The mean radius and mean inverse radius of a quark pair in the Cornell potential, for l = 2

One particle moves in the 3D continuum with H = −½∇² + V, where V = −2/r + r. Its lowest state with angular momentum l = 2 is ψ, with energy E₀. Enclose the mean radius ⟨r⟩ and the mean inverse radius ⟨1/r⟩, using trial functions that are r² exp(−κr) times a polynomial of n terms. Bounds are rounded outwards. Widths are taken from the printed bounds; other table entries, intermediate steps and diagnostics use unrounded values.

The bound τ is rounded up, except where it multiplies another number. The table's energies E are rounded up too.

As r is convex in 1/r, it lies above its tangent at r = 7/3, 14/3 − 49/(9r). So V ≥ 14/3 − 67/(9r), and the second l = 2 level is at least β = 14/3 − (67/9)²/32 = 7607/2592 ≈ 2.934.

Take the radial trial function φ = (1 + 5r)g, with g = r² exp(−9r/4). Averages over the density g²r² are [rᵏ] = (k + 6)!/(720×(9/2)ᵏ). Hφ = hg, with h = −41/(4r) + 1039/32 − 373r/32 + 5r². The squared norm is 1 + 140/9 + 5600/81 = 6941/81, while [(1 + 5r)h] = −123/16 − 601/32 + 16877/72 − 11935/81 + 11200/81 = 171815/864 ≈ 198.860 and [h²] ≈ 45387/640 − 127797/256 + 1293.173 − 1336.888 + 122269/96 − 52220/81 + 224000/729 ≈ 464.21. So E ≈ 2.3207, which before rounding leaves the variance σ² ≈ 0.031796. By Temple and Eckart, φ's angle to ψ has tan θ ≤ τ = σ/(β − E) = 0.17831/0.61415 ≈ 0.291.

A small angle alone does not bound an unbounded A. But expanding ⟨ψ|A|φ⟩ about either state shows that their means differ by at most τ(Δ + Δ_ψ), where Δ and Δ_ψ are the standard deviations of A in φ and ψ. For A = r, φ has ⟨A⟩ = 13566/6941 ≈ 1.954 and ⟨A²⟩ = 266336/62469, so Δ = 0.6660. The gap limits ψ's spread: Aψ's excited part has the energy ½⟨A′²⟩, so Δ_ψ² ≤ ⟨A′²⟩/(2(β − E)) ≤ 0.9023². So ⟨A⟩ ≤ 1.954 + 0.2903×(0.6660 + 0.9023) ≈ 2.410. From below, A ≥ 0 is enough (Weinhold): ⟨A⟩ ≥ ⟨ψ|A|φ⟩²/1.954 ≥ (1.954 − 0.2903×0.6660)²/(1.954(1 + τ²)) ≈ 1.463.

For A = 1/r, φ has ⟨A⟩ = 16083/27764 ≈ 0.5793 and ⟨A²⟩ = 107487/277640, so Δ = 0.2271. For l = 2, the kinetic energy T obeys T/2 − 2/r ≥ −4/9, so T ≤ 2(H + 4/9), and Hardy's 1/r² ≤ 8T/25 gives Δ_ψ² ≤ 1.770 − ⟨A⟩² ≤ 1.263², with the lower bound found next. So ⟨A⟩ ≤ 0.5793 + 0.2903×(0.2271 + 1.263) ≈ 1.012. From below, A ≥ 0 is enough (Weinhold): ⟨A⟩ ≥ ⟨ψ|A|φ⟩²/0.5793 ≥ (0.5793 − 0.2903×0.2271)²/(0.5793(1 + τ²)) ≈ 0.4195.

Each row takes the round κ with the least τ, in a range set by a numerical estimate of ⟨r⟩, with round coefficients up to n = 2 and Ritz vectors beyond, all evaluated in exact rationals. The times leave out the search:
n | κ | ms | E | σ | τ | ⟨r⟩ in φ | in ψ | ⟨1/r⟩ in φ | in ψ
1 | 5/3 | 0.2 | 2.37778 | 0.431 | 0.774 | 2.100 | [0.65, 3.45] | 0.5556 | [0.14, 1.79]
2 | 9/4 | 0.7 | 2.32066 | 0.178 | 0.291 | 1.954 | [1.46, 2.41] | 0.5793 | [0.41, 1.02]
3 | 8/3 | 1 | 2.31213 | 0.0856 | 0.138 | 1.942 | [1.74, 2.16] | 0.5765 | [0.508, 0.775]
4 | 7/3 | 1 | 2.30978 | 0.0424 | 0.0679 | 1.927 | [1.83, 2.03] | 0.5781 | [0.546, 0.675]
6 | 3 | 3 | 2.30952 | 0.00558 | 0.00893 | 1.925 | [1.914, 1.939] | 0.5782 | [0.574, 0.591]
8 | 3 | 4 | 2.30951 | 0.000834 | 0.00134 | 1.9252 | [1.9235, 1.9272] | 0.5782 | [0.5776, 0.5802]
12 | 7/2 | 7 | 2.30951 | 1.39×10⁻⁵ | 2.23×10⁻⁵ | 1.925153 | [1.925126, 1.925187] | 0.578223 | [0.578213, 0.578254]

The last intervals are 0.0032% and 0.0071% of their middles wide. Finite differences (uncertified) give ⟨r⟩ = 1.925 and ⟨1/r⟩ = 0.5782, and the rest of the spectrum from 3.58, so β keeps 49% of the gap. The worked φ's true tan θ is 0.071, against 0.30. For ⟨r⟩, the true Δ_ψ is 0.597, against the last row's bound of 0.895.